33 particles with the logarithmic repulsion −ln r in a periodic 2D cell

33 identical classical particles lie in a periodic cell of area 33, which is a 60° rhombus. They and their images interact by v(r) = −ln r, in a uniform neutralizing background. Enclose e₀, the least value of the energy per particle e.

Bounds, including those on the frustration, are rounded outwards (lower ones down, upper ones up). Gaps come from the printed bounds.

The edges are 6.173, 6.173, and the wave exp(2πik·x) with indices (n₁ n₂) has k² = q/28.579, where q = n₁² + n₂² − n₁n₂. Take Ewald's split v = s + w with s = ½E₁(πr²), and let a hat denote the Fourier transform. Then e = b + ½ Σ s(r) + ½ Σ m ŵ(k). The first sum is over a particle's partners and images, averaged over particles, and the second over k ≠ 0, with m = |Σ exp(2πik·x)|²/1089. The constant is b = [−ŝ(0) − w(0)]/2 = −0.680486. Both sums are nonnegative, so e₀ ≥ −0.6805.

A Bravais lattice fits if its reciprocal basis has integer indices with determinant ±33. The best found are:
basis | q | first three r (partners) | ½ Σ s | ½ Σ m ŵ | e, at most
(3 −3) (4 7) | 27, 37 | 0.972 (2), 1.138 (4), 1.784 (4) | 0.010283 | 0.012875 | −0.65732
(6 3) (1 6) | 27, 31 | 0.972 (2), 1.042 (2), 1.309 (2) | 0.011107 | 0.013987 | −0.65539
(1 5) (7 2) | 21, 39 | 0.857 (2), 1.168 (2), 1.412 (2) | 0.01761 | 0.02336 | −0.6395
(5 2) (1 7) | 19, 43 | 0.815 (2), 1.227 (2), 1.461 (2) | 0.02259 | 0.03076 | −0.6271
The best of 304 numerical descents is lower by 0.00033. A particle's nearest partners average 0.18 at 0.95, 1.64 at 0.97–1.02, 0.73 at 1.03–1.04, 0.91 at 1.06–1.07, 0.18 at 1.09 and 0.91 at 1.11–1.13, and its verified energy gives e₀ ≤ −0.65765.

Following Delsarte and Yudin, move a function g(x) = Σ g_k cos(2πk·x)/33 from the first sum to the second. Both stay nonnegative if g lies below s summed over images and g_k ≥ −ŵ(k), and the bound rises by [g₀ − g(0)]/2. Linear programs find g, and Taylor bounds on boxes prove the inequality. Gaps are relative to the 0.0228 between b and the upper bound. Unused waves have g_k = 0, so their ½ Σ m ŵ is dropped, which is listed for the best trial on the same scale. The relaxed (dual) optimum can give an unused wave an impossible m ≤ −0.002, and the first with k² < 5.5 is named.
q up to | waves | lower bound | gap | dropped | violated | seconds
9 | 36 | −0.6779 | 89% | 55% | m(4 2) = −0.23 | 0.07
19 | 72 | −0.6732 | 68% | 54% | m(5 4) = −0.24 | 0.09
31 | 120 | −0.6681 | 46% | 6.0% | m(7 6) = −0.11 | 0.1
64 | 240 | −0.66033 | 12% | under 0.1% | m(9 7) = −0.087 | 0.1
93 | 348 | −0.66017 | 11% | under 0.1% | m(11 8) = −0.022 | 0.2
144 | 516 | −0.66015 | 11% | under 0.1% | m(14 7) = −0.12 | 0.4
So −0.66015 ≤ e₀ ≤ −0.65765.

Some waves of the best certificate, with m averaged over those related by symmetry (uncertified; 0 means zero within the solvers' tolerance):
indices | number | q | k | ŵ | ŵ + g_k | m, relaxed | m, trial
(1 1) | 6 | 1 | 0.187 | 4.07 | 4.08 | 0 | 5×10⁻⁷
(2 1) | 6 | 3 | 0.324 | 1.09 | 1.09 | 0 | 9×10⁻⁶
(2 2) | 6 | 4 | 0.374 | 0.733 | 0.725 | 0 | 2×10⁻⁵
(3 3) | 6 | 9 | 0.561 | 0.188 | 0.173 | 0 | 9×10⁻⁵
(4 2) | 6 | 12 | 0.648 | 0.101 | 0.0856 | 0 | 7×10⁻⁵
(4 3) | 12 | 13 | 0.674 | 0.0838 | 0.0679 | 0 | 8×10⁻⁵
(4 4) | 6 | 16 | 0.748 | 0.0490 | 0.0343 | 0 | 0.00061
(5 3) | 12 | 19 | 0.815 | 0.0297 | 0.0164 | 0 | 0.00082
(5 4) | 12 | 21 | 0.857 | 0.0215 | 0.00993 | 0 | 0.0024
(5 5) | 6 | 25 | 0.935 | 0.0117 | 0.00243 | 0 | 0.0021
(6 3) | 6 | 27 | 0.972 | 0.00866 | 0.00088 | 0 | 0.026
(6 4) | 12 | 28 | 0.990 | 0.00748 | 0.00034 | 0 | 0.038
(6 5) | 12 | 31 | 1.041 | 0.00486 | 0 | 0.27 | 0.28
(6 6) | 6 | 36 | 1.122 | 0.00241 | 0 | 0.37 | 0.058
(7 4) | 12 | 37 | 1.138 | 0.00211 | 0 | 0.047 | 0.0065
(7 5) | 12 | 39 | 1.168 | 0.00160 | 0.00012 | 0 | 0.054
(7 6) | 12 | 43 | 1.227 | 0.000937 | 0.00036 | 0 | 0.045
(8 4) | 6 | 48 | 1.296 | 0.000484 | 0.00085 | 0 | 0.0056
(7 7) | 6 | 49 | 1.309 | 0.000425 | 0.00092 | 0 | 0.038
(8 5) | 12 | 49 | 1.309 | 0.000425 | 0.0010 | 0 | 0.0021
Over all waves, and from unrounded values, the trial's ½ Σ (ŵ + g_k) m is 54% of the gap, with 6% from (5 4), and its pairs' s − g is the rest.

The infinite triangular crystal has e = −0.660559. This cell provably frustrates it, by between 0.00040 and 0.0030 per particle.